The saturation field of the Hubbard model on a two-dimensional net with four-rings, 10-rings and four sites per cell

Spin-½ electrons move on an infinite two-dimensional lattice with sites A, B, C and D in each cell. Each cell's bonds, with the far end's cell offset in brackets, are of three types:
  α: A–D, C–D, A–D(0,1), C–D(0,1)
  β: B–D
  γ: B–B(1,1)
Coordination numbers are 2 for A and C, 3 for B, and 5 for D.

  H = −Σ_bonds t T_ij + Σ_sites (U/2) q_i²,

with T_ij = Σ_σ (c†_iσ c_jσ + h.c.) and q_i = n_i − 1. Here t = 1 and U = 2. There is n = 1 electron per site. A field adds −ω times the total Sᶻ. What is the least ω = ω_c at which the state with all spins up is a ground state?

Bounds are rounded outwards (lower ones down, upper ones up), and Lanczos's values of Δ up. Percentages come from the printed bounds.

A lower bound on ω_c. The polarized state cannot hop, and is an eigenstate of H with energy 0 per site. If one flipped spin changes H by Δ, a dilute gas of them wins for ω < −Δ. Apply −S⁻_A − S⁻_B − S⁻_C + 2 S⁻_D, summed over the cells R with phase exp(ik·R) at k = (π, 0). Lanczos's recursion from this state has the diagonal elements 0, 2, 107/54, ≈2.0332, ≈1.9341 and squared couplings 14, 648/49, ≈7.5313, ≈12.031. Numbers marked ≈ are rounded from exact fractions, which the later steps use. Two vectors give Δ = 1 − √(1 + 14) ≤ −2.8729, and further ones −3.8732, −4.1157 and −4.2449.
A larger basis has every configuration, up to translation, that H reaches in a few steps from a flip within one site. With 146 of them, the lowest Δ is about −4.198 at k = (0, 0), −3.882 at (0, π/2), −3.653 at (0, π), −3.611 at (2π/3, −2π/3), −3.707 at (2π/3, 2π/3), −4.248 at (π, 0) and −3.193 at (π, π). At k = (π, 0) the proved bounds are:
steps | configurations | ω_c is at least
1 | 16 | 2.8895
2 | 42 | 3.8867
3 | 78 | 4.1388
4 | 146 | 4.2483
6 | 394 | 4.3738
8 | 770 | 4.4358
The flip can also fall apart. A hole at k = (π, 0) changes H by at most −2.2548, and a distant down electron at k = (0, 0) by at most −2.2548, so ω_c ≥ 4.5096, which is better.

An upper bound. Spread the terms of one cell of H − ωSᶻ over equivalent places in a cluster operator h, or in several (I, II, …). The whole is then a positive sum of symmetric copies of these, so if all spins up is lowest in each, it is an exact ground state. The table has the least ω for which this was proved, with each type of term's total shared equally and with the shares optimized. In equal sharing, each of several clusters counts once for every symmetric copy that it has per cell. The equivalent sites are A ~ C. Sites are named by position, so B10 is site B of cell (1,0).
row | sites | bonds | equal weights | optimized | excess over 4.5096 | seconds
(a) | B00 D00; A00 D00; B00 B11 | 1β; 1α; 1γ | 6.811 | 5.558 | 23% | 0.1
(b) | A00 B00 D00; B00 D00 B11 | 1α 1β; 1β 1γ | 7.333 | 5.317 | 18% | 0.2
(c) | B00 D00 B11; A00 D00 D01 | 1β 1γ; 2α | 5.603 | 5.220 | 16% | 0.2
(d) | A00 B00 D00 B11 | 1α 1β 1γ | 5.409 | 5.226 | 16% | <0.1
(e) | A00 B00 C00 D00 B11 | 2α 1β 1γ | 5.305 | 5.117 | 13% | 0.2
(f) | B00 A10 B11 D11 B22 | 1α 1β 2γ | 5.765 | 5.177 | 15% | 0.2
(g) | A00 B00 C00 D00 D01 B11 | 4α 1β 1γ | 5.515 | 4.973 | 10% | 0.7
(h) | B00 A10 D10 B11 D11 B22 | 2α 1β 2γ | 6.216 | 4.971 | 10% | 0.7
(i) | A00 B00 C00 D00 B01 D01 B11 | 4α 2β 1γ | 5.684 | 4.932 | 9.4% | 2
(j) | B00 A10 C10 D10 B11 D11 B22 | 4α 1β 2γ | 6.192 | 4.926 | 9.2% | 2

Row (a), with sites numbered from 1 as listed, has bonds β 12 in I, α 12 in II and γ 12 in III. At ω = 5.56, take
  h on I = −T_12 + 0.693 q_1² + 0.704 q_2² − 1.853 Sᶻ_1 − 1.112 Sᶻ_2.
  h on II = −4 T_12 + 2 q_1² + 0.296 q_2² − 11.12 Sᶻ_1 − 4.448 Sᶻ_2.
  h on III = −T_12 + 0.307(q_1² + q_2²)/2 − 3.707(Sᶻ_1 + Sᶻ_2)/2.
All spins up has −1.4825, −7.784 and −1.8535. With Sᶻ lower by ½, 1, 3/2, … the lowest levels exceed that by about 0.42, 0.0005, 1.90, 2.97 on I; 0.31, 0.003, 8.74, 15.57 on II; 0.08, 0.001, 1.93, 3.71 on III. So ω_c ≤ 5.56. The table's 5.558 has a separate certificate, not shown, with less rounded coefficients.

Row (b) has bonds α 13, β 23 in I and β 12, γ 13 in II. At ω = 5.32, take
  h on I = −4 T_13 − 0.447 T_23 + 2 q_1² − 0.364 q_2² + 1.08 q_3² − 10.64 Sᶻ_1 − 1.046 Sᶻ_2 − 4.746 Sᶻ_3.
  h on II = −0.553 T_12 − T_13 + 0.961 q_1² + 0.403 q_3² − 0.08 q_2² − 2.769 Sᶻ_1 − 1.505 Sᶻ_3 − 0.574 Sᶻ_2.
All spins up has −8.216 and −2.424. The levels exceed that by about 0.001, 0.004, 0.42, 1.39, 9.99, 16.43 on I; 0.0003, 0.0006, 0.49, 0.90, 3.32, 4.85 on II. So ω_c ≤ 5.32. The table's 5.317 has a separate certificate.

Row (e) has bonds α 14 34, β 24, γ 25. At ω = 5.12, take
  h = −4(T_14 + T_34)/2 − T_24 − T_25 + 2(q_1² + q_3²)/2 + 1.061 q_2² − 0.061 q_5² + q_4² − 10.24(Sᶻ_1 + Sᶻ_3)/2 − 3.484 Sᶻ_2 − 1.636 Sᶻ_5 − 5.12 Sᶻ_4.
All spins up has −10.24. The levels exceed that by about 0.16, 0.003, 0.49, 0.97, 3.63, 5.51, 8.56, 10.58, 15.95, 20.48. So ω_c ≤ 5.12. The table's 5.117 has a separate certificate.

Row (g) has bonds α 14 15 34 35, β 24, γ 26. At ω = 4.98, take
  h = −2.746(T_14 + T_34)/2 − 1.254(T_15 + T_35)/2 − T_24 − T_26 + 2(q_1² + q_3²)/2 + 0.872 q_2² + 0.128 q_6² + 0.932 q_4² + 0.068 q_5² − 9.96(Sᶻ_1 + Sᶻ_3)/2 − 3.368 Sᶻ_2 − 1.612 Sᶻ_6 − 3.768 Sᶻ_4 − 1.212 Sᶻ_5.
All spins up has −9.96. The levels exceed that by about 0.11, 0.004, 0.37, 0.63, 1.69, 2.51, 5.16, 7.14, 10.17, 12.20, 16.40, 19.92. So ω_c ≤ 4.98. The table's 4.973 has a separate certificate.

Row (j) is best, and equal weights reach only 5.305. Result: 4.5096 ≤ ω_c ≤ 4.926. So no larger complex can lie more than 0.4164 per flip below the best of the trial states. The upper bound comes from row (j), by a separate certificate that is not shown.